Stark shift of vinylcyclopropane at 300 kV/cm

Treat vinylcyclopropane (SMILES C=CC1CC1), with the dihedral H–C–C–C near 135°, as a rigid rotor with principal axes a, b and c, ignoring nuclear spin and any torsion or inversion (whose tunnelling can average away a component of a real dipole). Its calculated dipole (B3LYP/def2-SVPD) is 0.41 D along the a axis, 0.15 D along the b axis and 0.09 D along the c axis. With no angular momentum about the field, a state is a function of the field's direction n = (x, y, z) in the frame (a, b, c). In GHz, with its rounded rotational constants, a coupling of 0.5034 per D·kV/cm and L = −i n×∇ on the unit sphere,

H = 11.5 L_x² + 3.62 L_y² + 3.28 L_z² − 61.9x − 22.7y − 13.6z.

Bound its lowest eigenvalue E, and how well 300 kV/cm orients the dipole. All claims are about this model, not about experiment.

Bounds, including derived ones and any figure marked "at least", are rounded outwards (lower ones down, upper ones up), and the field term's minimum is rounded down. Gaps and percentages come from the printed bounds.

The field term alone gives E ≥ −67.3191. To use the kinetic energy, take Barta's bound E ≥ min Hψ/ψ with ψ = exp(k·n). The linear part of this local energy is (6.9k_x − 61.9)x + (14.78k_y − 22.7)y + (15.12k_z − 13.6)z, and the rest is −11.5(n×k)_x² − 3.62(n×k)_y² − 3.28(n×k)_z². Cancelling the linear part, with k ≈ (8.97, 1.54, 0.899), proves E ≥ −325, worse than before. The better choice k = (2.45, 0.666, 0.398) has

Hψ/ψ ≈ −44.995x − 12.857y − 7.582z − 2.028x² + 10.704xy + 7.06xz − 21.51y² + 6.097yz − 26.83z².

Add 28.28(x² + y² + z² − 1), which is zero, and complete the squares:

26.25(x + 0.2039y + 0.1345z − 0.857)² + 5.679(y + 0.41z − 0.3243)² + 0.02058(z − 0.5296)² − 48.163.

Done in exact fractions, this gives E ≥ −48.17.

From above, k = (2.83, 0.76, 0.45) has |⟨n⟩| = coth 2|k| − 1/(2|k|) = 0.8313587, with |k| = 2.964625, and energy (0.8313587/2.964625)(3.45·2.83² + 7.39·0.76² + 7.56·0.45² − 61.9·2.83 − 22.7·0.76 − 13.6·0.45). Hence E ≤ −46.303.

For a convergent ladder, keep the spherical harmonics up to J, and within the rest replace the field term by its minimum, about −67.3191. That lowers H and leaves only shell J + 1 coupled; higher shells lie above 3.28(J + 2)(J + 3) − 67.3191. At J = 0 the coupled levels solve E = −61.9²/[3(−60.42 − E)] − 22.7²/[3(−52.54 − E)] − 13.6²/[3(−52.20 − E)], and the bound is the least of all these.

J | lower | Ritz (upper) | gap/|E| | time
0 | −79 | 0 | 170% | 9 ms
1 | −68 | −35 | 71% | 5 ms
2 | −52.9 | −44.1 | 19% | 6 ms
3 | −46.77 | −46.08 | 1.5% | 6 ms
4 | −46.378 | −46.344 | 0.073% | 8 ms
5 | −46.3638 | −46.3627 | 0.0024% | 9 ms
6 | −46.363420 | −46.363398 | 4.7×10⁻⁵% | 10 ms
7 | −46.363415 | −46.363414 | 2.2×10⁻⁶% | 10 ms

So the exponentials miss E by 3.9% from below and 0.13% from above, and the ladder passes them at J = 3 and J = 4. Second-order perturbation theory, −(61.9²/6.9 + 22.7²/14.78 + 13.6²/15.12)/3 = −201, is too low by at least 150. Harmonic libration about the field, with quanta 21.26 and 25.36, gives half their sum less 67.3191, or −44.01, too high by at least 2.3. Taken alone, the dipole along a gives [−43.002, −43.001], the dipole along b gives [−8.4875, −8.4874] and the dipole along c gives [−3.5273, −3.5272]; their sum is too low by at least 8.6.

E is concave in the field, and its slope against the relative field is −√(61.9² + 22.7² + 13.6²)⟨cos⟩, for the angle between dipole and field. At 297 and 303 kV/cm it is at least −45.80688 and −46.92054, against at most −46.36341 midway. So (−45.80688 + 46.36341)/0.01 ≤ √(61.9² + 22.7² + 13.6²)⟨cos⟩ ≤ (−46.36341 + 46.92054)/0.01, and for vinylcyclopropane ⟨cos⟩ lies in [0.82670, 0.82760]. The last Ritz state has ⟨n⟩ = (0.793, 0.216, 0.127), uncertified, for a dipole along (0.92, 0.337, 0.202). The next eigenvalue of this H, 6.9 above E without a field, lies in [−19.92286, −19.92284] by the last row's matrices, which is 26.4405 to 26.4406 above it.

Gaps and ratios use the printed bounds unless stated. Intermediate decimals and uncertified values are each rounded from full precision. The comparisons with E use the table's best bounds, which are tighter than the worked exponentials'.